Casimir inequalities for the spin-(½, 1, 1, 1, 1) Heisenberg chain of corner-sharing hexagons

Each cell n ∈ ℤ has spins aₙ, bₙ, cₙ, dₙ and fₙ of lengths ½, 1, 1, 1 and 1 (ħ = 1), and

H = Σₙ [−4 (aₙ·bₙ + aₙ·cₙ + dₙ·aₙ₊₁ + fₙ·aₙ₊₁) + bₙ·dₙ + cₙ·fₙ].

Bound the ground-state energy per cell, e, in exact rationals by adding angular momenta.

Bounds and percentage ranges are rounded outwards (lower ends down, upper ends up). The gap and percentages come from the printed bounds.

Averaged over n, let x = ⟨aₙ·bₙ + aₙ·cₙ + dₙ·aₙ₊₁ + fₙ·aₙ₊₁⟩/4 and y = ⟨bₙ·dₙ + cₙ·fₙ⟩/2, so that e = −16x + 2y. A block here is two groups of spins, with one coupling inside each and one between them. The pairs in a group of total length A add up to [A(A + 1) − Σs(s + 1)]/2, and groups of lengths A ≥ B have a scalar product in [−B(A + 1), AB]. A block's lowest level, averaged over its images under the lattice's symmetries, is a linear inequality on the means, and a linear program combines these.

Single bonds give x ≤ 1/2 and y ≥ −2, so e ≥ −8 − 4 = −12. Such blocks of three, four, five or six gain nothing in x and y alone.

All two-group blocks of up to six among seven consecutive spins (ordered a₁, b₁, c₁, d₁, f₁, a₂, …), with 12 unknowns, stay at −12.

From above, take products of blocks in which two groups at full length are coupled to their least total spin. The projection theorem gives the moments, and a bond between blocks has their product. Periods of 1 and 2 cells were searched.
- Single spins, repeated every two cells: point a₁, b₁, c₁, d₂, f₂ up and d₁, f₁, a₂, b₂, c₂ down. Then x = 1/2 and y = −1, so e ≤ −10.
- Pairs: nothing lower was found.
- Up to five spins: nothing lower was found.

Numerically, locally translation-invariant density matrices on 8 spins certify e ≥ −10.793 (1 s for the best cluster tried), and a matrix-product state of bond dimension 32 certifies e ≤ −10.603 (1 s). The gap between the rational bounds −12 and −10 is 2.00, about 19% of |e| ≈ 10.603. By the numerical bounds, the rational lower bound's own error is 60 to 70% of that gap.

The matrix-product state has x = 0.480 and y = −1.461 (uncertified). Its excess over −12 is the sum of each inequality's slack times its multiplier:

inequality | slack | multiplier | product
x ≤ 1/2 | 0.020 | 16 | 0.320
y ≥ −2 | 0.539 | 2 | 1.078

These products, from the rounded means, add up to 1.398.